Do the charges −1, −1.1 and 1.05 bind at masses 1, 0.8 and ∞?

In the 3D continuum (ħ = 1), three particles with masses 1, 0.8 and ∞ and charges −1, −1.1 and 1.05 have
H = p₁²/2 + 5p₂²/8 + 1.1/r₁₂ − 1.05/r₁₃ − 1.155/r₂₃.
E is the bottom of the spectrum, with particle 3 fixed.

Final and intermediate bounds are rounded outwards (lower ones down, upper ones up), with their coefficients rounded in the safe direction. Percentages come from the printed numbers.

1. The threshold. The atom 13 has reduced mass 1 and energy −0.55125 and the atom 23 has reduced mass 0.8 and energy −0.53361, so binding means E < −0.55125. Far away, particle 2 feels −0.055/r, which guarantees some binding but not how much.

2. One exponential. Any state's mean energy bounds E from above. Put r₁₂ = x + y, r₁₃ = x + z, r₂₃ = y + z, with volume r₁₂r₁₃r₂₃ dx dy dz. For the weight exp(−αx − βy − γz), let Π = αβγ. In units of 1/Π³, the overlap (the integral of 1) is 2(α + β + γ)(αβ + αγ + βγ) − 4Π, and the integral of 1/r₁₂ is 2α²β² + (α + β + γ)Π. By parts, ψ = e^(−F) has ⟨p²⟩ = ⟨∇²F⟩/2. Between two exponentials with exponents a, b and a′, b′ at a particle, its p² gives (a + b)(a′ + b′) − (ab′ + a′b)(1 − cos θ), with θ the angle there, and the integral of 1 − cos θ₁ is 4α²(β + γ). Take ψ = exp(r₁₂ − 9r₁₃/2 − 3r₂₃).
ψ² has (α, β, γ) = (7, 4, 15), Π = 420 and overlap 2·26·193 − 4·420 = 8356. 1/r₁₂ gives 2·28² + 10920 = 12488, 1/r₁₃ gives 2·105² + 10920 = 32970 and 1/r₂₃ gives 2·60² + 10920 = 18120.
Then p₁² gives −12488 + (9/2)·32970 = 135877 and p₂² gives −12488 + 3·18120 = 41872. The kinetic energy is (1/2)·135877 + (5/8)·41872 = 188217/2 and the net attraction is −1.1·12488 + 1.05·32970 + 1.155·18120 = 41810.3.
Multiplying the exponents by λ gives ⟨H⟩ ≤ 11.2624λ² − 5.00362λ. At λ ≈ 0.2221, E ≤ −5.00362²/(4·11.2624) ≤ −0.55574. That is 0.81% below −0.55125.

3. Two exponentials. Take ψ = φ + χ, with φ = exp(r₁₂ − 8r₁₃ − 3r₂₃) and χ = exp(r₁₂ − 4r₁₃ − 7r₂₃).
φ² has (α, β, γ) = (14, 4, 22), Π = 1232 and overlap 2·40·452 − 4·1232 = 31232. 1/r₁₂ gives 2·56² + 49280 = 55552, 1/r₁₃ gives 2·308² + 49280 = 239008 and 1/r₂₃ gives 2·88² + 49280 = 64768.
Then p₁² gives −55552 + 8·239008 = 1856512 and p₂² gives −55552 + 3·64768 = 138752. The kinetic energy is (1/2)·1856512 + (5/8)·138752 = 1014976 and the net attraction is −1.1·55552 + 1.05·239008 + 1.155·64768 = 264658.24.
φχ has (α, β, γ) = (10, 8, 22), Π = 1760 and overlap 2·40·476 − 4·1760 = 31040. 1/r₁₂ gives 2·80² + 70400 = 83200, 1/r₁₃ gives 2·220² + 70400 = 167200 and 1/r₂₃ gives 2·176² + 70400 = 132352. The three 1 − cos θ give 12000, 8192 and 34848.
Then p₁² gives 21·31040 + 12·12000 = 795840 and p₂² gives 12·31040 + 10·8192 = 454400. The kinetic energy is (1/2)·795840 + (5/8)·454400 = 681920 and the net attraction is −1.1·83200 + 1.05·167200 + 1.155·132352 = 236906.56.
χ² has (α, β, γ) = (6, 12, 22), Π = 1584 and overlap 2·40·468 − 4·1584 = 31104. 1/r₁₂ gives 2·72² + 63360 = 73728, 1/r₁₃ gives 2·132² + 63360 = 98208 and 1/r₂₃ gives 2·264² + 63360 = 202752.
Then p₁² gives −73728 + 4·98208 = 319104 and p₂² gives −73728 + 7·202752 = 1345536. The kinetic energy is (1/2)·319104 + (5/8)·1345536 = 1000512 and the net attraction is −1.1·73728 + 1.05·98208 + 1.155·202752 = 256196.16.
Relative to φ², the other two have the weights 2·(7/10)³ = 0.686 and (7/9)³ = 343/729. The sums are about 67160.11 for the norm, 1953522 for the kinetic energy and 547718.4 for the attraction.
Multiplying the exponents by λ gives ⟨H⟩ ≤ 29.0876λ² − 8.15541λ. At λ ≈ 0.1402, E ≤ −8.15541²/(4·29.0876) ≤ −0.57164.

4. Bazley's lower bound. Without 1.1/r₁₂ the ground state is exp(−1.05r₁₃ − 0.924r₂₃), at −0.55125 − 0.53361 = −1.08486, and the next level is 0.4002075 higher. The bare ground state has ⟨r₁₂⟩ = 3/2.1 + 3/1.848 − (3·1.05² + 7·1.05·0.924 + 3·0.924²)/(2·1.974³) ≤ 2.230, so by Cauchy–Schwarz 1.1/r₁₂ is at least 1.1/2.230 times its projector. That lifts this one state and leaves the next level where it is.
E ≥ −1.08486 + min(1.1/2.230, 0.4002075) ≥ −0.68466.

Result: −0.68466 ≤ E ≤ −0.57164. The system is bound by at least 0.57164 − 0.55125 = 0.02039, or about 3.7% of the atom's binding energy. A large basis gives −0.57602 (uncertified), so the proof finds about 82% of the binding.
Step 3's state has ⟨1/r₁₂⟩ ≤ 0.308, ⟨1/r₁₃⟩ ≈ 0.835 and ⟨1/r₂₃⟩ ≈ 0.524. So it stays below −0.55125 while the coefficient of 1/r₁₂ is under 1.1 + 0.02039/0.308 ≥ 1.166.

Second case. Three particles with masses 1, 0.8 and ∞ and charges −1, −1 and 1.1 have
H = p₁²/2 + 5p₂²/8 + 1/r₁₂ − 1.1/r₁₃ − 1.1/r₂₃.

1. The threshold. The atom 13 has reduced mass 1 and energy −0.605 and the atom 23 has reduced mass 0.8 and energy −0.484, so binding means E < −0.605. Far away, particle 2 feels −1/(10r), which guarantees some binding but not how much.

2. One exponential. Take ψ = exp(r₁₂/2 − 7r₁₃/2 − 3r₂₃/2).
ψ² has (α, β, γ) = (6, 2, 10), Π = 120 and overlap 2·18·92 − 4·120 = 2832. 1/r₁₂ gives 2·12² + 2160 = 2448, 1/r₁₃ gives 2·60² + 2160 = 9360 and 1/r₂₃ gives 2·20² + 2160 = 2960.
Then p₁² gives −(1/2)·2448 + (7/2)·9360 = 31536 and p₂² gives −(1/2)·2448 + (3/2)·2960 = 3216. The kinetic energy is (1/2)·31536 + (5/8)·3216 = 17778 and the net attraction is −2448 + 1.1·9360 + 1.1·2960 = 11104.
Multiplying the exponents by λ gives ⟨H⟩ ≤ 6.2776λ² − 3.9209λ. At λ ≈ 0.3123, E ≤ −3.9209²/(4·6.2776) ≤ −0.6122. That is 1.2% below −0.605.

3. Two exponentials. Take ψ = φ + 0.8χ, with φ = exp(3r₁₂ − 8r₁₃ − 9r₂₃) and χ = exp(−10r₁₃ − 2r₂₃).
φ² has (α, β, γ) = (10, 12, 34), Π = 4080 and overlap 2·56·868 − 4·4080 = 80896. 1/r₁₂ gives 2·120² + 228480 = 257280, 1/r₁₃ gives 2·340² + 228480 = 459680 and 1/r₂₃ gives 2·408² + 228480 = 561408.
Then p₁² gives −3·257280 + 8·459680 = 2905600 and p₂² gives −3·257280 + 9·561408 = 4280832. The kinetic energy is (1/2)·2905600 + (5/8)·4280832 = 4128320 and the net attraction is −257280 + 1.1·459680 + 1.1·561408 = 865916.8.
φχ has (α, β, γ) = (15, 8, 29), Π = 3480 and overlap 2·52·787 − 4·3480 = 67928. 1/r₁₂ gives 2·120² + 180960 = 209760, 1/r₁₃ gives 2·435² + 180960 = 559410 and 1/r₂₃ gives 2·232² + 180960 = 288608. The three 1 − cos θ give 33300, 11264 and 77372.
Then p₁² gives 50·67928 + 30·33300 = 4395400 and p₂² gives 12·67928 + 6·11264 = 882720. The kinetic energy is (1/2)·4395400 + (5/8)·882720 = 2749400 and the net attraction is −209760 + 1.1·559410 + 1.1·288608 = 723059.8.
χ² has (α, β, γ) = (20, 4, 24), Π = 1920 and overlap 2·48·656 − 4·1920 = 55296. 1/r₁₂ gives 2·80² + 92160 = 104960, 1/r₁₃ gives 2·480² + 92160 = 552960 and 1/r₂₃ gives 2·96² + 92160 = 110592.
Then p₁² gives 10·552960 = 5529600 and p₂² gives 2·110592 = 221184. The kinetic energy is (1/2)·5529600 + (5/8)·221184 = 2903040 and the net attraction is −104960 + 1.1·552960 + 1.1·110592 = 624947.2.
Relative to φ², the other two have the weights 1.6·(34/29)³ ≈ 2.578474 and 0.64·(17/8)³ = 6.14125. The sums are about 595633 for the norm, 29045900 for the kinetic energy and 6568260 for the attraction.
Multiplying the exponents by λ gives ⟨H⟩ ≤ 48.765λ² − 11.027λ. At λ ≈ 0.1131, E ≤ −11.027²/(4·48.765) ≤ −0.6233.

4. Bazley's lower bound. Without 1/r₁₂ the ground state is exp(−1.1r₁₃ − 0.88r₂₃), at −0.605 − 0.484 = −1.089, and the next level is 0.363 higher. The bare ground state has ⟨r₁₂⟩ = 3/2.2 + 3/1.76 − (3·1.1² + 7·1.1·0.88 + 3·0.88²)/(2·1.98³) ≤ 2.249, so by Cauchy–Schwarz 1/r₁₂ is at least 1/2.249 times its projector.
E ≥ −1.089 + min(1/2.249, 0.363) = −0.726.

Result: −0.726 ≤ E ≤ −0.6233. The system is bound by at least 0.6233 − 0.605 = 0.0183, or about 3.0% of the atom's binding energy. A large basis gives −0.6262 (uncertified), so the proof finds about 86% of the binding.
Step 3's state has ⟨1/r₁₂⟩ ≤ 0.274, ⟨1/r₁₃⟩ ≈ 1.01 and ⟨1/r₂₃⟩ ≈ 0.377. So it stays below −0.605 while the coefficient of 1/r₁₂ is under 1 + 0.0183/0.274 ≥ 1.066.